Relaxation rate of a facilitated spin chain

In equilibrium the sites of an infinite chain independently hold 0 or 1, with probabilities 1/5 and 4/5. Site i is redrawn at rate 1 if at least one of the sets {i − 1, i + 2} and {i + 2, i + 3} holds only 1's, and is frozen otherwise. Bound the generator's gap Δ.

All bounds are rounded outwards (lower ones down, upper ones up). The percentage width comes from the printed bounds.

Minus the generator is H = Σhᵢ, where hᵢ = g(1 − average over site i), and the rate g depends on the context, which is written with a dot for that site. A site with 111 on its right is always mobile, so that string can spread to free any site, and only constants are invariant.

On 2 free sites (in parentheses) between fixed ones, the nonzero blocks of H are
0(00,01)011 (and 9 more with this spectrum): [[4,−4], [−1,1]]/5, eigenvalues 0, 1
0(00,01,10,11)110 (and 1 more with this spectrum): [[4,0,−4,0], [0,4,0,−4], [−1,0,5,−4], [0,−1,−1,2]]/5, characteristic polynomial x(x − 1)(5x² − 10x + 4), eigenvalues 0, (5 − √5)/5, 1, (5 + √5)/5
0(00,01,10,11)111 (and 1 more with this spectrum): [[8,−4,−4,0], [−1,5,0,−4], [−1,0,5,−4], [0,−1,−1,2]]/5, eigenvalues 0, 1 (×2), 2

On 3 free sites, the slowest blocks of H are
0(000,001,010,011,100,101,110,111)110 (and 1 more with this spectrum): [[4,0,−4,0,0,0,0,0], [0,8,0,−4,0,−4,0,0], [−1,0,5,−4,0,0,0,0], [0,−1,−1,6,0,0,0,−4], [0,0,0,0,4,0,−4,0], [0,−1,0,0,0,5,0,−4], [0,0,0,0,−1,0,5,−4], [0,0,0,−1,0,−1,−1,3]]/5, characteristic polynomial x(x − 1)²(5x² − 10x + 4)(25x³ − 100x² + 115x − 32), eigenvalues 0, 0.409, (5 − √5)/5, 1 (×2), (5 + √5)/5, …
0(000,001,010,011,100,101,110,111)111 (and 1 more with this spectrum): [[8,−4,−4,0,0,0,0,0], [−1,9,0,−4,0,−4,0,0], [−1,0,5,−4,0,0,0,0], [0,−1,−1,6,0,0,0,−4], [0,0,0,0,8,−4,−4,0], [0,−1,0,0,−1,6,0,−4], [0,0,0,0,−1,0,5,−4], [0,0,0,−1,0,−1,−1,3]]/5, characteristic polynomial x(x − 1)²(x − 2)(5x² − 10x + 4)(5x² − 20x + 19), eigenvalues 0, (5 − √5)/5, 1 (×2), (5 + √5)/5, (10 − √5)/5, …

Upper bounds. A test function Σₓe^(ikx)uₓ gives Δ ≤ f/S, its Dirichlet form over its variance, per site. Below, [w] is 1 where the string w occurs and 0 elsewhere. For u = [01010] at k = π, f sums probability × rate × |change|² over one direction of each move that contributes: 010(1→0)011 256/78125 × 1/5 × 1; 0101(1→0)01 256/78125 × 1/5 × 1; 0101(1→0)11 0.0131 × 1/5 × 1. S is the Fourier sum of the covariances at all distances, and both come from unrounded values. The best few distinct bounds from each length of string, with k the best multiple of π/2 or π/3 for each u:
u | mean | covariance at distance 0, 1, … | k | S | f | Δ ≤
[0] | 1/5 | 4/25 | 0 | 4/25 | 384/3125 | 96/125
[01] | 4/25 | 84/625, −16/625 | π | 116/625 | 2368/15625 | 592/725
[11] | 16/25 | 144/625, 64/625 | 0 | 272/625 | 5696/15625 | 356/425
[010] | 4/125 | 484/15625, −16/15625, 64/15625 | π | 644/15625 | 384/15625 | 96/161
[110] | 16/125 | 0.112, −256/15625, −256/15625 | π/2 | 2256/15625 | 64/625 | 100/141
[0101] | 16/625 | 0.0249, −0.000655, 0.00344, −0.000655 | π | 13456/390625 | 9792/390625 | 612/841
[01010] | 16/3125 | 0.00509, −0.0000262, 0.000793, −0.0000262, … | π | 0.00699 | 0.00393 | 0.563
[101010] | 64/15625 | 0.00408, −0.0000168, 0.000639, −0.0000168, … | π | 0.00563 | 0.00383 | 0.681
Optimizing u on 2, 3, 7, 9 sites (2, 4, 64, 256 parameters, 0.3 s) gives Δ ≤ 0.762, 0.465, 0.307, 0.278 at k = 0.

Lower bounds. Let εₘ be the least nonzero level of m consecutive terms with the worst fixed boundary. Terms more than 3 apart commute, so their products are ≥ 0, and ‖h‖ ≤ 1. Squaring the block and adding its translates, as Knabe did, then gives Δ ≥ (mεₘ − 3²)/(m − 3), which no length below makes positive. More flexibly, a semidefinite program makes Σᵢⱼhᵢhⱼ/(m − |i − j|) − γΣhᵢ/m + Y⊗1 − 1⊗Y ≥ 0 on the block, where Y acts on the excited states of m − 1 terms, within each class of strings that they connect. Over all translates Y cancels and only distant products are missing, so H² ≥ γH and Δ ≥ γ.
m | largest matrix | εₘ ≥ | that boundary | unknowns in Y | γ | seconds
4 | 16 | 0.3756 | 0…110 | 169 | 0.0442 | 0.2
5 | 32 | 0.3054 | 0…010 | 772 | 0.172 | 0.6
6 | 64 | 0.2915 | 0…110 | 3285 | 0.193 | 9
7 | 128 | 0.2675 | 0…010 | – | not run | 0.08
8 | 256 | 0.2565 | 0…010 | – | not run | 0.3

What mattered at m = 5. Each version of that inequality is limited by a worst block state (uncertified), whose products at distance 0, 1, … add up to about the best γ, in units of its energy. With Y = 0 it has 48, ≈0, 13, 39, ≈0% of its energy on successive terms (averaged over degenerate states), whereas Y forces equal shares.
version | % of its energy in the leading contexts | products by distance | γ
Y = 0 | 0·111: 39, 1·110: 39, 0·011: 11, 1·111: 6, the rest: 5 | 1.000, −0.065, −0.280, −0.967, ≈0 | none
no products beyond distance 3 | 1·111: 50, 0·111: 15, 1·110: 14, 1·011: 11, the rest: 10 | 1.0000, −0.0567, −0.7834, −0.1044 | 0.0555
full | 1·111: 45, 0·111: 16, 1·110: 15, 0·011: 11, the rest: 13 | 1.000, −0.040, −0.689, −0.134, 0.036 | 0.172

So 0.193 ≤ Δ ≤ 0.278, a width of 31% of the upper bound.